A lower bound from overlapping impurity models for benzo[ghi]perylene in the Hubbard model

The molecule is C₂₂H₁₂, with the SMILES c1cc2ccc3ccc4ccc5cccc6c(c1)c2c3c4c56. Its 22 carbons, numbered in that order, have one π orbital each, and the 27 bonds are 1–2–…–18, 19–20–21–22, 1–18, 3–19, 6–20, 9–21, 12–22, 16–22 and 17–19. The Hamiltonian is H = −t Σ hᵢⱼ + U Σ nᵢ↑nᵢ↓, where hᵢⱼ = Σσ (c†ᵢσ cⱼσ + h.c.) hops along a bond. Here t = 1 and U = 2, so energies are in units of t.

We bound E₀, the lowest energy of this finite lattice model with 22 π electrons, by writing H as small impurity models plus free electrons.

Bounds are rounded outwards (lower ones down, upper ones up). Gaps and their percentages come from the printed numbers.

The Hückel levels are ±2.639, ±2.199, ±2.080, ±1.613, ±1.600, ±1.353, ±1.105, ±1 (twice), ±0.684 and ±0.439, so 22 free electrons close a shell below a gap of 0.878. The best determinant found gives −20.425 and a matrix-product state of bond dimension 320 gives E₀ ≤ −21.761. The difference, 1.336, serves as the correlation energy.

Let P be the spin-summed density matrix of free electrons at a temperature τ. For τ = 0.5, the best of seven tried for single atoms, the chemical potential is 0.00 and the occupations, each rounded from its full value, are 1.99, 1.98, 1.97, 1.92 (×2), 1.87, 1.80, 1.76 (×2), 1.59, 1.41, 0.59, 0.41, 0.24 (×2), 0.20, 0.13, 0.08 (×2), 0.03, 0.02 and 0.01. In P, atom i is tied to just one other orbital, its bath fᵢ ∝ Σ Pᵢⱼcⱼ over j ≠ i. Since 2n↑n↓ = (n − 1)² + (n − 1), we take from H, for each atom, the two-orbital piece (nᵢ − 1)² − vΣσ(c†ᵢσfᵢσ + h.c.), with fᵢ normalized. What remains has no interaction, and the lowest energies of all the parts add up to a lower bound, although the fᵢ overlap. A piece's lowest energy is 0.5 − √(0.25 + 4v²). Below, fᵢ is row i of 100P, rounded and without its smallest entries, for the first of the equivalent atoms; v is tuned; and the slack is the piece's mean in the symmetry-averaged trial state less its bound.

atoms | fᵢ ∝ | v | energy ≥ | slack
1, 14 | 58c₂ + 58c₁₈ − 14c₁₉ − 7c₄ − 6c₁₆ + 3c₆ + 3c₂₁ | 0.51 | −0.6360 | 0.047
2, 13 | 58c₁ + 51c₃ − 15c₁₇ − 8c₅ − 4c₂₀ + 3c₁₅ + 3c₂₂ | 0.4 | −0.4434 | 0.074
3, 12 | 51c₂ + 50c₄ + 47c₁₉ − 14c₁₈ − 12c₆ − 4c₂₁ + 3c₈ − 3c₁₆ | 0.58 | −0.7632 | 0.059
4, 11 | 60c₅ + 50c₃ − 14c₂₀ − 8c₇ − 7c₁ + 4c₉ − 3c₁₇ + 3c₂₂ | 0.41 | −0.4605 | 0.065
5, 10 | 60c₄ + 51c₆ − 14c₁₉ − 8c₂ − 8c₈ + 4c₁₈ − 4c₂₁ | 0.44 | −0.5122 | 0.061
6, 9 | 51c₅ + 51c₇ + 47c₂₀ − 12c₃ − 12c₉ + 4c₁₁ − 4c₁₇ − 4c₂₂ + 3c₁ | 0.53 | −0.6721 | 0.072
7, 8 | 60c₈ + 51c₆ − 14c₂₁ − 8c₄ − 8c₁₀ − 4c₁₉ + 3c₁₂ + 3c₁₆ | 0.43 | −0.4948 | 0.064
15, 18 | 58c₁₄ + 52c₁₆ − 14c₁₂ − 8c₁₈ − 6c₁₉ + 4c₁₀ − 4c₂₁ + 3c₂ | 0.38 | −0.4098 | 0.076
16, 17 | 52c₁₅ + 48c₂₂ + 45c₁₇ − 15c₁₃ − 11c₂₀ − 6c₁ − 4c₉ − 3c₃ + 3c₇ − 3c₁₁ | 0.54 | −0.6902 | 0.071
19, 22 | 48c₁₇ + 48c₂₀ + 47c₃ − 14c₁ − 14c₅ − 11c₂₂ − 6c₁₅ − 4c₇ − 4c₉ + 3c₁₁ + 3c₁₃ | 0.65 | −0.8929 | 0.051
20, 21 | 48c₁₉ + 48c₂₁ + 47c₆ − 14c₄ − 14c₈ − 11c₁₆ − 4c₂ − 4c₁₀ − 4c₁₂ − 4c₁₈ + 3c₁₄ | 0.54 | −0.6902 | 0.065

The 22 pieces add up to at least −13.3306. H's one-body matrix less theirs has eigenvalues e = ±1.4103, ±1.0167, ±0.9503, ±0.5718, ±0.5232, ±0.3217, ±0.1738, ±0.1486, ±0.0058, ±0.0014 and ±0.0006, and the remainder is Σ e(n − 1) over those orbitals. With 22 electrons Σ e(n − 1) is at least −10.249, so E₀ ≥ −10.249 − 13.3306 = −23.5796. The 22 pieces' slacks add up to 1.410, which is 78% of the 1.8186 between this and the upper bound. The pieces take so much hopping that the gap at the Fermi level shrinks from 0.878 to almost nothing in the remainder.

With P unrounded, τ sets how far the baths reach. A piece can also be a bond with its baths (orthogonalized to it and each other), any one-body terms and tuned shares of U. Each bound is found and verified in about 0.2 s for atoms and 1.2 s for bonds, and gaps are shares of the correlation energy.

τ | neighbours' share of Σ Pᵢⱼ², i ≠ j | E₀ ≥ from 22 atoms | gap | E₀ ≥ from 27 bonds | gap
0.1 | 85% | −24.545 | 208% | −23.019 | 94%
0.2 | 87% | −24.221 | 184% | −22.852 | 82%
0.3 | 90% | −23.872 | 158% | −22.697 | 70%
0.5 | 94% | −23.574 | 136% | −22.557 | 60%
0.7 | 97% | −23.637 | 140% | −22.517 | 57%
1 | 99% | −23.922 | 162% | −22.595 | 62%
2 | 99.9% | −24.525 | 207% | −22.879 | 84%

Without baths, the bounds and gaps are −31.426 (723%) for atoms, −28.869 (532%) for bonds, −25.913 (311%) for triples and −23.742 (148%) for connected sets of four. At best, −22.517 ≤ E₀ ≤ −21.761. At other U, the best of those temperatures give:

U | best determinant | E₀ ≤ | τ | E₀ ≥ from atoms | gap | τ | E₀ ≥ from bonds | gap
4 | −12.382 | −14.956 | 1 | −18.493 | 137% | 1 | −16.341 | 54%
8 | −6.593 | −8.386 | 2 | −12.090 | 207% | 2 | −9.692 | 73%